Order of two Bloch levels at Γ in an orthorhombic lattice with space group Pbcm

A particle in the infinite continuum has H = −∇² + V, with

V = 0.2 C₁ + 0.2 C₂ − 0.1 C₃
C₁ = cos x
C₂ = sin x sin y
C₃ = sin x cos y sin z

The coordinates are the phases bᵢ·r of the cell's reciprocal basis, so ∇² = ∂x² + 1.5∂y² + 2∂z², with energies in units of ħ²b₁²/2m. Reciprocal vectors G = (h, j, l) have integer entries, and |G|² = h² + 1.5j² + 2l².

At Bloch vector k = (0, 0, 0), sector A is odd under (x, y, z) → (−x, y + π, z), (−x, −y, −z) and (−x, −y, z + π). Sector B is even under (−x, y + π, z), (x, −y + π, z + π) and (−x, y + π, −z + π). Bound their lowest levels, E_A and E_B, and Δ = E_B − E_A.

Bounds are rounded outwards (lower ones down, upper ones up). Percentages and bounds on Δ come from the printed numbers.

Term by term V ≥ −(0.2×1 + 0.2×1 + 0.1×1) = −0.5, and subdividing the cell proves V ≥ v = −0.301.

Sector A has symmetrized waves of kinetic energy 1, 1.5, 2.5, …, of which nine are needed.

function | kinetic energy t | mean square
f₁ = sin x | 1 | 1/2
f₂ = sin y | 1.5 | 1/2
f₃ = cos x sin y | 2.5 | 1/4
f₄ = cos y sin z | 3.5 | 1/4
f₅ = sin 2x | 4 | 1/2
f₆ = cos 2x sin y | 5.5 | 1/4
f₇ = sin x cos 2y | 7 | 1/4
f₈ = cos 2x cos y sin z | 7.5 | 1/8
f₉ = sin x sin 2y sin z | 9 | 1/8

C₁f₁ = (1/2) f₅
C₂f₁ = (1/2) f₂ − (1/2) f₆
C₃f₁ = (1/2) f₄ − (1/2) f₈
Vf₁ = 0.1 f₂ − 0.05 f₄ + 0.1 f₅ − 0.1 f₆ + 0.05 f₈
C₁f₂ = f₃
C₂f₂ = (1/2) f₁ − (1/2) f₇
C₃f₂ = (1/2) f₉
Vf₂ = 0.1 f₁ + 0.2 f₃ − 0.1 f₇ − 0.05 f₉

So f₁ has energy θ = 1, and squared couplings (after normalization) w₂ = 0.1² = 0.01, w₄ = 0.05²/2 = 0.00125, w₅ = 0.1² = 0.01, w₆ = 0.1²/2 = 0.005 and w₈ = 0.05²/4 = 0.000625. Orthogonal to f₁ and f₂, H ≥ t + v ≥ 2.5 − 0.301 = 2.199. So E = 0.9747 is a lower bound if the Schur complement of H − E on f₁ and f₂ is nonnegative. Each other function lowers that by at most the product of its couplings over t + v − E, which leaves 1/2 × [[a, b], [b, c]], with
a = 0.0253 − 0.00125/2.2243 − 0.01/2.7243 − 0.005/4.2243 − 0.000625/6.2243 ≥ 0.01978
c = 0.5253 − 0.02/1.2243 − 0.005/5.7243 − 0.000625/7.7243 ≥ 0.508
b = 0.1
As a > 0 and ac ≥ b², E_A ≥ 0.9747. From above, f₁ + u f₂ has energy (1 + 0.2 u + 1.5 u²)/(1 + u²), and u = −0.19 gives E_A ≤ 0.9808.

Sector B starts at t = 0, 1, 2.5, …, of which seven are needed.

function | t | mean square
g₁ = 1 | 0 | 1
g₂ = cos x | 1 | 1/2
g₃ = sin x sin y | 2.5 | 1/4
g₄ = cos 2x | 4 | 1/2
g₅ = sin x cos y sin z | 4.5 | 1/8
g₆ = sin 2x sin y | 5.5 | 1/4
g₇ = sin 2x cos y sin z | 7.5 | 1/8

C₁g₁ = g₂
C₂g₁ = g₃
C₃g₁ = g₅
Vg₁ = 0.2 g₂ + 0.2 g₃ − 0.1 g₅
C₁g₂ = (1/2) g₁ + (1/2) g₄
C₂g₂ = (1/2) g₆
C₃g₂ = (1/2) g₇
Vg₂ = 0.1 g₁ + 0.1 g₄ + 0.1 g₆ − 0.05 g₇

Here θ = 0, and w₂ = 0.2²/2 = 0.02, w₃ = 0.2²/4 = 0.01 and w₅ = 0.1²/8 = 0.00125. Keeping g₁ and g₂, with E = −0.0244 below 2.5 − 0.301:
a = 0.0244 − 0.01/2.2234 − 0.00125/4.2234 ≥ 0.0196
c = 0.5122 − 0.005/3.7234 − 0.0025/5.2234 − 0.0003125/7.2234 ≥ 0.51033
b = 0.1
As a > 0 and ac ≥ b², E_B ≥ −0.0244. From above, g₁ + u g₂ has energy (0.2 u + 0.5 u²)/(1 + 0.5 u²), and u = −0.2 gives E_B ≤ −0.0196.

So far −1.0052 ≤ Δ ≤ −0.9943, which already puts B lower. Now let P project on a sector's n functions of least kinetic energy, listed above or not. Ritz's upper bound ignores the rest. Schur's lower bound keeps the couplings to them, but lowers V to −0.301 among them. Aronszajn's lowers W = V + 0.301 ≥ 0 to WP(PWP)⁻¹PW, and also bounds the second level, which Temple's inequality needs.

sector | n | Ritz (upper) | Schur | Aronszajn | Temple | (upper − best lower)/splitting | time
A | 1 | 1.000 | 0.953 | 0.959 | 0.899 | 4.1% | 5 ms
A | 3 | 0.9803 | 0.9748 | 0.9750 | 0.9485 | 0.53% | 3 ms
A | 7 | 0.97551 | 0.97536 | 0.97536 | 0.97388 | 0.015% | 4 ms
A | 16 | 0.97537539 | 0.97537518 | 0.97537518 | 0.97537076 | 2.1×10⁻⁵% | 4 ms
B | 1 | 0.000 | −0.033 | −0.030 | −0.040 | 3.0% | 3 ms
B | 3 | −0.02350 | −0.02387 | −0.02387 | −0.02500 | 0.037% | 3 ms
B | 7 | −0.0238374 | −0.0238407 | −0.0238407 | −0.0238613 | 0.00033% | 3 ms

Hence −0.99921609 ≤ Δ ≤ −0.99921258, and B is lower. Among all the levels at this k (uncertified), E_A is band 2 and E_B is band 1.

First-order perturbation theory gives Δ = −1. Second order gives 1 − 0.01/0.5 − 0.00125/2.5 − 0.01/3 − 0.005/4.5 − 0.000625/6.5 ≈ 0.97496 for A, which is provably too low, by about 0.042% of |Δ|. For B it gives 0 − 0.02/1 − 0.01/2.5 − 0.00125/4.5 ≈ −0.02428, which is provably too low, by about 0.044% of |Δ|.

Against E_B ≈ −0.0238405 (from a more precise calculation), at n = 3 the Ritz value, −0.0235034, is 0.0003371 too high and the Schur bound, −0.0238646, is 0.0000241 too low. The omitted part of the state has mean kinetic energy 4.6 and mean potential 0.0005 (uncertified), where the bound assumes −0.301. Giving every omitted function the least of their kinetic energies, 4, makes the Schur bound −0.0239210, which multiplies its error by 3.3. Using the floor −0.5 instead makes the Schur bound −0.0238822, which multiplies its error by 1.7.